When does a star of 10 + 5 relativistic bosons with masses 1 and 2 collapse?

In the 3D continuum, H = Σ √(pᵢ² + mᵢ²) − GΣ mᵢmⱼ/rᵢⱼ, with ħ = c = 1. The bosons are 10 of mass 1 (A) and 5 of mass 2 (B). Bound G*, the coupling beyond which H has no lower bound.

Final and intermediate bounds are rounded outwards (lower ones down, upper ones up), with each t rounded up. Gaps come from the printed bounds.

1. Sharing out the pairs. By Kato's inequality, √(p² + m²) ≥ |p| ≥ 2/(πr) about any point. Split each pair's attraction between its two ends, and call a particle's total its load. Then H ≥ 0 if G times every load is at most 2/π. In units of G, the strengths total 45 for AA, 40 for BB and 100 for AB.
Split evenly, each A carries (45 + 0.5·100)/10 = 9.5 and B carries (40 + 0.5·100)/5 = 18. So G* ≥ 2/(π·18) ≥ 0.03536.
If A takes 0.78 of AB, each A carries (45 + 0.78·100)/10 = 12.3 and B carries (40 + 0.22·100)/5 = 12.4. So G* ≥ 2/(π·12.4) ≥ 0.05134.

2. A collapsing state. √(p² + m²) ≤ |p| + m, and e^(−ar) has ⟨|p|⟩ = 8a/(3π). Clouds from e^(−ar) and e^(−br) have ⟨1/r₁₂⟩ = ab(a² + 3ab + b²)/(a + b)³, which is 5a/8 at a = b. Put A in e^(−3λr) and B in e^(−5λr). The kinetic energy is at most the rest mass plus 440λ/(3π). The attraction is Gλ times 45·5·3/8 + 40·5·5/8 + 100·3·5·(3² + 3·3·5 + 5²)/8³ ≥ 440.82. If that wins, ⟨H⟩ → −∞ as λ grows, so G* ≤ 440/(3π·440.82) ≤ 0.10591.

Result: 0.05134 ≤ G* ≤ 0.10591. Relative to the upper bound, 0.10591, the gaps are 66.6% (even split) and 51.5% (tuned split).

Below collapse, use √(p² + m²) ≥ t|p| + m√(1 − t²) with t ≥ πG·load/2, so that t|p| cancels each load. From above, ⟨√(p² + m²)⟩ ≤ √(⟨p²⟩ + m²). At G = 0.03, t = 0.580, 0.585 puts the lowest energy above 10·√(1 − 0.580²) + 10·√(1 − 0.585²) ≥ 16.256. Step 2's state at λ = 0.089 puts it below 10·√(0.267² + 1²) + 5·√(0.445² + 2²) − 0.03·0.089·440.82 ≤ 19.418, against the rest mass 20.

Second case. The bosons are 10 of mass 1 (A) and 5 of mass 6 (B).

1. Sharing out the pairs. In units of G, the strengths total 45 for AA, 360 for BB and 300 for AB.
Split evenly, each A carries (45 + 0.5·300)/10 = 19.5 and B carries (360 + 0.5·300)/5 = 102. So G* ≥ 2/(π·102) ≥ 0.00624.
If A takes all of AB, each A carries (45 + 300)/10 = 34.5 and B carries (360)/5 = 72. So G* ≥ 2/(π·72) ≥ 0.00884.

2. A collapsing state. Put A in a state so wide that only its rest mass counts and B in e^(−λr). The kinetic energy is at most the rest mass plus 40λ/(3π). The attraction is Gλ times 360·5·1/8 = 225. If that wins, ⟨H⟩ → −∞ as λ grows, so G* ≤ 40/(3π·225) ≤ 0.01887.

Result: 0.00884 ≤ G* ≤ 0.01887. Relative to the upper bound, 0.01887, the gaps are 66.9% (even split) and 53.2% (tuned split).

At G = 0.006, t = 0.326, 0.679 puts the lowest energy above 10·√(1 − 0.326²) + 30·√(1 − 0.679²) ≥ 31.47. Step 2's state at λ = 1.7 puts it below 10 + 5·√(1.7² + 6²) − 0.006·1.7·225 ≤ 38.89, against the rest mass 40.

Third case. The bosons are 10 of mass 1 (A) and 5 of mass 10 (B).

1. Sharing out the pairs. In units of G, the strengths total 45 for AA, 1000 for BB and 500 for AB.
Split evenly, each A carries (45 + 0.5·500)/10 = 29.5 and B carries (1000 + 0.5·500)/5 = 250. So G* ≥ 2/(π·250) ≥ 0.002546.
If A takes all of AB, each A carries (45 + 500)/10 = 54.5 and B carries (1000)/5 = 200. So G* ≥ 2/(π·200) ≥ 0.003183.

2. A collapsing state. Put A in a state so wide that only its rest mass counts and B in e^(−λr). The kinetic energy is at most the rest mass plus 40λ/(3π). The attraction is Gλ times 1000·5·1/8 = 625. If that wins, ⟨H⟩ → −∞ as λ grows, so G* ≤ 40/(3π·625) ≤ 0.006791.

Result: 0.003183 ≤ G* ≤ 0.006791. Relative to the upper bound, 0.006791, the gaps are 62.5% (even split) and 53.1% (tuned split).

At G = 0.002, t = 0.172, 0.629 puts the lowest energy above 10·√(1 − 0.172²) + 50·√(1 − 0.629²) ≥ 48.72. Step 2's state at λ = 2.6 puts it below 10 + 5·√(2.6² + 10²) − 0.002·2.6·625 ≤ 58.42, against the rest mass 60.